Ising model on the three-layer bcc(100) film, with J₁, J₂ and h

The infinite three-layer bcc(100) film consists of the integer points (x, y, z) with x ≡ y ≡ z mod 2 and z = 0, 2 (type A) or 1 (type B), with metric R² = x² + y² + z². Each site has a spin σ = ±1, and H = Σ J σᵢσⱼ − Σ h σᵢ, counting each pair once, with couplings labelled by symmetry class.

class | R² | example | pairs per site
1 | 3 | (0,0,0) to (1,1,1), A–B | 8/3
2 | 4 | (0,0,0) to (2,0,0), A–A, Δz = 0 | 4/3

Bound the ground-state energy per site, E₀, for (J₁, J₂, h) = (12, 13, 2), (4, 2, 1) and (−3, 1, 2).

With spatial averages M = ⟨σ⟩ and C = ⟨σᵢσⱼ⟩, the energy per site is E = (8/3)J₁C₁ + (4/3)J₂C₂ − (2/3)hM_A − (1/3)hM_B. An inequality that holds in every state of a small cluster can be averaged over all the cluster's symmetry images. That makes it a linear constraint on these moments in any configuration, periodic or not. Below, a, b, c, … are the values on a cluster's sites, in order, and brackets give the classes of their pairs. Each step adds a constraint that the last optimum violates, and minimizes E again. The steps were picked from a wider search, with the final certificate known.

For (12, 13, 2), E = −(4/3)M_A − (2/3)M_B + 32C₁ + (52/3)C₂. Term by term, E ≥ −154/3 at the moments (M_A, M_B, C₁, C₂) = (1, 1, −1, −1).
On the pair a (0,0,0), b (2,0,0) [types AA; in class 2], L₁ = ⟨(1−a)(1−b)⟩ = 1 − 2M_A + C₂ ≥ 0. It was −2 at the last optimum; now linear programming gives E ≥ −50 at (0, 1, −1, −1).
On (0,0,0), (1,1,1) [types AB; in class 1], L₂ = ⟨(1−a)(1−b)⟩ = 1 − M_A − M_B + C₁ ≥ 0. It was −1; now E ≥ −148/3 at (0, 0, −1, −1).
On the triangle a (0,0,0), b (2,0,0), c (1,1,1) [types AAB; ac, bc in class 1; ab in 2], ⟨(a+b+c)²⟩ = 3 + 4C₁ + 2C₂ ≥ 1, as the sum is odd, so L₃ = 1 + 2C₁ + C₂ ≥ 0. It was −2; now E ≥ −18 at (0, 1, 0, −1).
The certificate is E + 18 = (2/3)L₁ + 16L₃ + (2/3)(1 − M_B) + (2/3)(1 + C₂), in which no term is negative. From above, a search of periodic cells suggests σ = −1 only where 2x + 2y + z ≡ 0, 2 mod 8 (6-site cell). Per cell 8 of 16 and 8 of 8 pairs are antiparallel, which matches the optimum, so E₀ = −18.
Relative to the ordering energy (a uniformly random configuration’s energy minus this one’s), 18, the gap went 185%, 178%, 174%, 0, and dropping one constraint reopens it to 3.7% (L₁) or 174% (L₃). For general couplings the multipliers are h/3 on L₁, 4J₁/3 on L₃, h/3 on (1 − M_B) and (4J₂ − 4J₁ − h)/3 on (1 + C₂). Varying h alone, the proof holds for 0 ≤ h ≤ 4.

For (4, 2, 1), E = −(2/3)M_A − (1/3)M_B + (32/3)C₁ + (8/3)C₂. With L₁ to L₃, E ≥ −25/3 at (1, −1, −1, 1).
The certificate is E + 25/3 = (1/6)L₁ + (1/3)L₂ + (5/2)L₃ + (16/3)(1 + C₁). Take σ = +1 on type A and σ = −1 on type B. Per cell 8 of 8 and 0 of 4 pairs are antiparallel, which matches the optimum, so E₀ = −25/3.
Relative to the ordering energy, 25/3, dropping one constraint reopens the gap to 8.0% (L₂) or 60% (L₃). Dropping just L₁ costs nothing. For general couplings the multipliers are h/6 on L₁, h/3 on L₂, (8J₂ − h)/6 on L₃ and (8J₁ − 8J₂)/3 on (1 + C₁). Varying h alone, the proof holds for 0 ≤ h ≤ 16.

For (−3, 1, 2), E = −(4/3)M_A − (2/3)M_B − 8C₁ + (4/3)C₂. With L₁ to L₃, E ≥ −10 at (0, 1, 1, −1).
On the sites of L₂, L₄ = ⟨(1+a)(1−b)⟩ = 1 + M_A − M_B − C₁ ≥ 0. It was −1; now E ≥ −28/3 at (0, 0, 1, −1).
On the sites of L₃, (a+b−c)² ≥ 1 gives L₅ = 1 − 2C₁ + C₂ ≥ 0. It was −2; now E ≥ −26/3 at (1, 1, 1, 1).
The certificate is E + 26/3 = (2/3)L₁ + (2/3)L₅ + (2/3)(1 − M_B) + (20/3)(1 − C₁). Take σ = +1 everywhere. Per cell 0 of 8 and 0 of 4 pairs are antiparallel, which matches the optimum, so E₀ = −26/3.
Relative to the ordering energy, 26/3, the gap went 15%, 7.7%, 0, and dropping one constraint reopens it to 7.7% (L₅). Dropping just L₁ costs nothing. As M_A = 1 − (1/2)L₁ + (1/2)L₅ − (1 − C₁), and M_A ≤ 1 always, any configuration within ε of E₀ has 1 − (3/4)ε ≤ M_A ≤ 1.

The searches whose results were kept took 0.5 s.